BN¹¹⁺ at a bond length of 8, lowest δ state: a moment bootstrap for the energy, and which identities to add

An electron moves around two fixed nuclei on the z axis: A, of charge 7, at z = −4, and B, of charge 5, at z = 4. Its distances are a from A and b from B. E is the lowest level with angular momentum 2 about the z axis. In atomic units, without the constant Coulomb energy between A and B,
  H = −∇²/2 + V, with V = −7/a − 5/b.
A large variational calculation gives E ≈ −3.34178 (computed), and the continuum for this symmetry starts at 0. The task is to prove a lower bound without a basis set.

Use the prolate spheroidal coordinates λ = (a + b)/8 and μ = (a − b)/8, and let p = λ² − μ², so that λ ≥ 1, −1 ≤ μ ≤ 1 and V = μ/(2p) − 3λ/p. The lowest state is unique and has no nodes beyond those that its symmetry forces, so it is χ times a function of λ and μ, where χ = (x + iy)². As ∇²χ = 0, ∇²(χf) = χΔf, where Δf = ∇²f + 2∇χ·∇f/χ. Then
  |∇λ|² = (λ² − 1)/(16p), |∇μ|² = (1 − μ²)/(16p), ∇λ·∇μ = 0, Δλ = 3λ/(8p), Δμ = −3μ/(8p).

Let ψ be the lowest state, ⟨X⟩ the mean of X with weight |ψ|², and g = ∇ ln(ψ/χ). For any function f, ⟨f(H − E)⟩ = 0, which after integrating by parts reads
  ⟨f|g|²/2 + f(V − E) − Δf/4⟩ = 0.
For any vector field Y, integrating by parts gives
  ⟨Y·g + div Y/2⟩ = 0,
where div includes the weight |χ|², so that div(h∇v) = ∇h·∇v + hΔv. Here Y and ∇f must stay bounded near the charges, have no jumps, and grow at most like a power, so that no boundary term is left. The bootstrap keeps a few of these identities, forgets that they come from a wave function, and allows any probability distribution of the configuration and of g that satisfies them. The bound is the lowest energy of any allowed distribution. An identity that this distribution already satisfies can't improve it alone. One that it violates may not either, if other distributions tie with it. To prove a bound, add the identities with multipliers, so that f and Y become sums. Completing the square in g gives
  ⟨f(V − E) − Δf/4 + div Y/2 − |Y|²/(2f)⟩ ≤ 0, provided that f ≥ 0.
So if the function in these brackets is nowhere negative with E₀ in place of E, then (E − E₀)⟨f⟩ ≥ 0, and E ≥ E₀. “Proved” means that this was verified rigorously for all configurations by Bernstein subdivision. Proved bounds are rounded down, and the gaps and their percentages come from the bounds and E as printed. Limits are for ε → 0⁺, and a vanishing probability can still add to a mean that is large there. The distributions are rounded, so they meet even the kept identities only to within about 3% of their terms.

Each round scans a list of 19 simple identities for single additions, taking each f with its matching Y. It also looks for groups, by adding all the identities up to some degree and, if they gain, dropping the least useful in turn. It sets aside additions that gain too little, are numerically doubtful, or would bring more than 6 new identities or 17 in all. Of the rest it keeps the one with the largest estimate of ln(old gap/new gap)/(n + 1), even if another has a better bound. Here n is the number of identities added, and the gap is to the computed E. Any other additions shown are picked afterwards, and only if their bounds are worse and don't nearly tie. The tests on the distributions also come afterwards, and play no part in the choice.

Start with (1) and (2):
  (1) f = 1: ⟨|g|²⟩/2 + ⟨μ/p⟩/2 − 3⟨λ/p⟩ − E = 0.
  (2) Y = ∇λ: ⟨∇λ·g⟩ + 3⟨λ/p⟩/16 = 0.
With f = 1 and Y = 18.7∇λ, E ≥ −11 is proved, which leaves a gap of 7.7 to the computed E.
The allowed distribution with the lowest energy is about this one (computed), which no wave function has:
  probability 1 at λ = 1/ε + 1, μ = 0 (far away, in the midplane), with g = −18.7∇λ
  probability 12ε at λ = 1, μ = ε − 1 (at A), with g = −18.7∇λ

Round 1. Some of the candidate identities, tested on this distribution with E = −11:
  (3) Y = μ∇μ: ⟨μ∇μ·g⟩ + ⟨1/p⟩/32 − 7⟨μ²/p⟩/32 = 0.
    Here the left side is 0 + 0.19 − 1.31 ≈ −1.12.
  (4) Y = λ∇μ: ⟨λ∇μ·g⟩ − 3⟨λμ/p⟩/16 = 0.
    Here the left side is 0 + 1.13 ≈ 1.13.
  (5) Y = ∇μ: ⟨∇μ·g⟩ − 3⟨μ/p⟩/16 = 0.
    Here the left side is 0 + 1.13 ≈ 1.13.
Adding identities to those kept so far would give (computed):
  (3): E ≥ −3.5
  (4): E ≥ −8.2
  (5): E ≥ −8.0
Keep (3). With f = 1 and Y = 9.8∇λ − 10.3μ∇μ, E ≥ −3.484 is proved, which leaves a gap of 0.14.
The allowed distribution with the lowest energy is about this one (computed), which no wave function has:
  probability 1 at λ = 1.165, μ = −0.85 (1.3 from A), with g = −9.8∇λ − 8.76∇μ

Round 2. Some of the candidate identities, tested on this distribution with E = −3.484:
  (5) as above.
    Here the left side is −0.239 + 0.251 ≈ 0.012.
  (6) Y = μ∇λ: ⟨μ∇λ·g⟩ + 3⟨λμ/p⟩/16 = 0.
    Here the left side is 0.293 − 0.293 ≈ 0.000.
  (7) f = μ: ⟨μ|g|²⟩/2 + 3⟨μ/p⟩/32 − 3⟨λμ/p⟩ + ⟨μ²/p⟩/2 − E⟨μ⟩ = 0.
    Here the left side is −2.33 − 0.13 + 4.68 + 0.57 − 2.96 ≈ −0.17.
  (4) as above.
    Here the left side is −0.279 + 0.293 ≈ 0.014.
Adding identities to those kept so far would give (computed):
  (5): E ≥ −3.433
  (4): E ≥ −3.438
  (5), (6) and (7): E ≥ −3.353
Keep (5), (6) and (7). Leaving one of them out would give, for example (computed):
  (5) and (6) alone: E ≥ −3.433
  (6) and (7) alone: E ≥ −3.451
  (5) and (7) alone: E ≥ −3.433
With f = 1 − 0.935μ and Y = (9.52 − 8.9μ)∇λ + (7.3 − 10.16μ)∇μ, E ≥ −3.3534 is proved, which leaves a gap of 0.012.
The allowed distribution with the lowest energy is about this one (computed), which no wave function has:
  probability 0.91 at λ = 1.17, μ = −0.85 (1.3 from A), with g = −9.52∇λ − 8.88∇μ
  probability 0.09 at λ = 1.17, μ = 0.83 (1.4 from B), with g = −9.52∇λ + 5.06∇μ

Round 3. Some of the candidate identities, tested on this distribution with E = −3.3534:
  (4) as above.
    Here the left side is −0.238 + 0.238 ≈ 0.000.
  (8) Y = μ²∇μ: ⟨μ²∇μ·g⟩ + ⟨μ/p⟩/16 − ⟨μ³/p⟩/4 = 0.
    Here the left side is −0.148 − 0.068 + 0.197 ≈ −0.019.
  (9) Y = λμ∇λ: ⟨λμ∇λ·g⟩ + 7⟨λ²μ/p⟩/32 − ⟨μ/p⟩/32 = 0.
    Here the left side is 0.279 − 0.325 + 0.034 ≈ −0.012.
  (10) f = λ²: ⟨λ²|g|²⟩/2 + ⟨1/p⟩/32 − 7⟨λ²/p⟩/32 − 3⟨λ³/p⟩ + ⟨λ²μ/p⟩/2 − E⟨λ²⟩ = 0.
    Here the left side is 3.57 + 0.05 − 0.46 − 7.40 − 0.74 + 4.59 ≈ −0.39.
  (11) Y = λ²∇λ: ⟨λ²∇λ·g⟩ + ⟨λ³/p⟩/4 − ⟨λ/p⟩/16 = 0.
    Here the left side is −0.463 + 0.617 − 0.113 ≈ 0.041.
  (12) f = λ: ⟨λ|g|²⟩/2 − 3⟨λ/p⟩/32 − 3⟨λ²/p⟩ + ⟨λμ/p⟩/2 − E⟨λ⟩ = 0.
    Here the left side is 3.05 − 0.17 − 6.32 − 0.64 + 3.92 ≈ −0.16.
  (13) Y = λ∇λ: ⟨λ∇λ·g⟩ + 7⟨λ²/p⟩/32 − ⟨1/p⟩/32 = 0.
    Here the left side is −0.396 + 0.461 − 0.048 ≈ 0.017.
  (14) Y = λ²∇μ: ⟨λ²∇μ·g⟩ − 3⟨λ²μ/p⟩/16 = 0.
    Here the left side is −0.279 + 0.279 ≈ 0.000.
Adding identities to those kept so far would give (computed):
  (4): no gain (meaning under about 1% of what is left to gain)
  (10) and (11): E ≥ −3.3529
  (12) and (13): E ≥ −3.3526
  (4), (8), (9), (10) and (14): E ≥ −3.3434
Keep (4), (8), (9), (10) and (14). Leaving one of them out would give, for example (computed):
  (4), (8), (9) and (10) alone: E ≥ −3.3452
  (4), (8), (10) and (14) alone: E ≥ −3.3504
With f = 1 − 0.91μ + 0.03λ² and Y = (9.8592 − 6.8μ − 1.69λμ)∇λ + (9.57 − 4λ − 10.319μ + 2λ² − 0.43μ²)∇μ, E ≥ −3.3435 is proved, which leaves a gap of 0.0017.
The allowed distribution with the lowest energy is about this one (computed), which no wave function has:
  probability 0.434 at λ = 1.096, μ = −0.8 (1.2 from A), with g = −9.51∇λ − 8.83∇μ
  probability 0.43 at λ = 1.289, μ = −0.79 (2.0 from A), with g = −9.58∇λ − 8.83∇μ
  probability 0.11 at λ = 1.16, μ = −1 (on the axis, 0.64 from A), with g = −9.55∇λ − 8.98∇μ
  probability 0.016 at λ = 1.8, μ = −1 (on the axis, 3.2 from A), with g = −9.82∇λ − 9.34∇μ
  probability 0.01 at λ = 1.178, μ = 0.84 (1.4 from B), with g = −8.93∇λ + 4.83∇μ

Round 4. Some of the candidate identities, tested on this distribution with E = −3.3435:
  (13) as above.
    Here the left side is −0.411 + 0.457 − 0.048 ≈ −0.002.
  (15) Y = μ³∇λ: ⟨μ³∇λ·g⟩ + 3⟨λμ³/p⟩/16 = 0.
    Here the left side is 0.202 − 0.200 ≈ 0.002.
  (12) as above.
    Here the left side is 3.20 − 0.17 − 6.27 − 0.73 + 4.01 ≈ 0.04.
  (16) f = μ³: ⟨μ³|g|²⟩/2 − 3⟨μ/p⟩/32 + 3⟨μ³/p⟩/8 − 3⟨λμ³/p⟩ + ⟨μ⁴/p⟩/2 − E⟨μ³⟩ = 0.
    Here the left side is −1.50 + 0.12 − 0.34 + 3.21 + 0.41 − 1.85 ≈ 0.05.
  (11) as above.
    Here the left side is −0.508 + 0.617 − 0.111 ≈ −0.002.
  (17) f = λμ: ⟨λμ|g|²⟩/2 + ⟨λμ²/p⟩/2 − 3⟨λ²μ/p⟩ − E⟨λμ⟩ = 0.
    Here the left side is −2.60 + 0.64 + 5.16 − 3.23 ≈ −0.03.
Adding identities to those kept so far would give (computed):
  (13): E ≥ −3.34316
  (12) and (13): E ≥ −3.34315
  (11): no gain
  (17): no gain
  (15) and (16): E ≥ −3.34223
Keep (15) and (16). Leaving one of them out would give, for example (computed):
  (15) alone: no gain
  (16) alone: E ≥ −3.34311
With f = 1 − 0.3853μ + 0.025λ² + 0.13μ³ and Y = (9.8723 − 2.2μ − 1.3λμ + 1.3μ³)∇λ + (9.18 − 3.25λ − 7.5865μ + 1.55λ² − 3.2μ²)∇μ, E ≥ −3.34224 is proved, which leaves a gap of 0.00046.
The allowed distribution with the lowest energy is about this one (computed), which no wave function has:
  probability 0.466 at λ = 1.132, μ = −0.9 (0.93 from A), with g = −9.52∇λ − 9.13∇μ
  probability 0.33 at λ = 1.214, μ = −0.7 (2.1 from A), with g = −9.57∇λ − 8.92∇μ
  probability 0.15 at λ = 1.43, μ = −0.9 (2.1 from A), with g = −9.65∇λ − 9.16∇μ
  probability 0.054 at λ = 1, μ = −0.71 (between A and B, 1.2 from A), with g = −9.5∇λ − 8.99∇μ

Round 5. Some of the candidate identities, tested on this distribution with E = −3.34224:
  (13) as above.
    Here the left side is −0.412 + 0.463 − 0.049 ≈ 0.002.
Adding identities to those kept so far would give (computed):
  (13): E ≥ −3.34213
Keep (13). With f = 1 − 0.3965μ + 0.024λ² + 0.126μ³ and Y = (8.62507 + λ − 3.74μ − 0.1λμ + 1.2μ³)∇λ + (7.26 − 0.1λ − 7.5213μ + 0.3λ² − 3.06μ²)∇μ, E ≥ −3.34215 is proved, which leaves a gap of 0.00037.
The allowed distribution with the lowest energy is about this one (computed), which no wave function has:
  probability 0.38 at λ = 1.117, μ = −0.9 (0.87 from A), with g = −9.52∇λ − 9.12∇μ
  probability 0.24 at λ = 1.107, μ = −0.7 (1.6 from A), with g = −9.51∇λ − 8.93∇μ
  probability 0.23 at λ = 1.35, μ = −0.9 (1.8 from A), with g = −9.62∇λ − 9.14∇μ
  probability 0.15 at λ = 1.32, μ = −0.7 (2.5 from A), with g = −9.59∇λ − 8.95∇μ

Round 6. Some of the candidate identities, tested on this distribution with E = −3.34215:
  (12) as above.
    Here the left side is 3.27 − 0.17 − 6.32 − 0.76 + 4.01 ≈ 0.03.
  (18) Y = λμ²∇λ: ⟨λμ²∇λ·g⟩ + 7⟨λ²μ²/p⟩/32 − ⟨μ²/p⟩/32 = 0.
    Here the left side is −0.297 + 0.331 − 0.035 ≈ −0.001.
  (19) f = λμ²: ⟨λμ²|g|²⟩/2 − ⟨λ/p⟩/32 + ⟨λμ²/p⟩/8 − 3⟨λ²μ²/p⟩ + ⟨λμ³/p⟩/2 − E⟨λμ²⟩ = 0.
    Here the left side is 2.25 − 0.06 + 0.16 − 4.53 − 0.55 + 2.75 ≈ 0.02.
  (17) as above.
    Here the left side is −2.70 + 0.64 + 5.32 − 3.30 ≈ −0.04.
Adding identities to those kept so far would give (computed):
  (12): E ≥ −3.34213
  (17): no gain
  (18) and (19): E ≥ −3.34205
Keep (18) and (19). Leaving one of them out would give, for example (computed):
  (18) alone: no gain
  (19) alone: no gain
With f = 1 − 0.4463μ + 0.027λ² − 0.1λμ² + 0.086μ³ and Y = (9.5647 + 0.6λ − 2.42μ − 1.2λμ − 1.6λμ²)∇λ + (8.176 − 0.84λ − 7.4218μ + 0.4λ² − 3.33μ²)∇μ, E ≥ −3.34207 is proved, which leaves a gap of 0.00029.
One more round was tried, but did not end in a better proved bound.

With 16 identities, the gap is 0.0038% of the first one, and 0.0087% of the binding energy.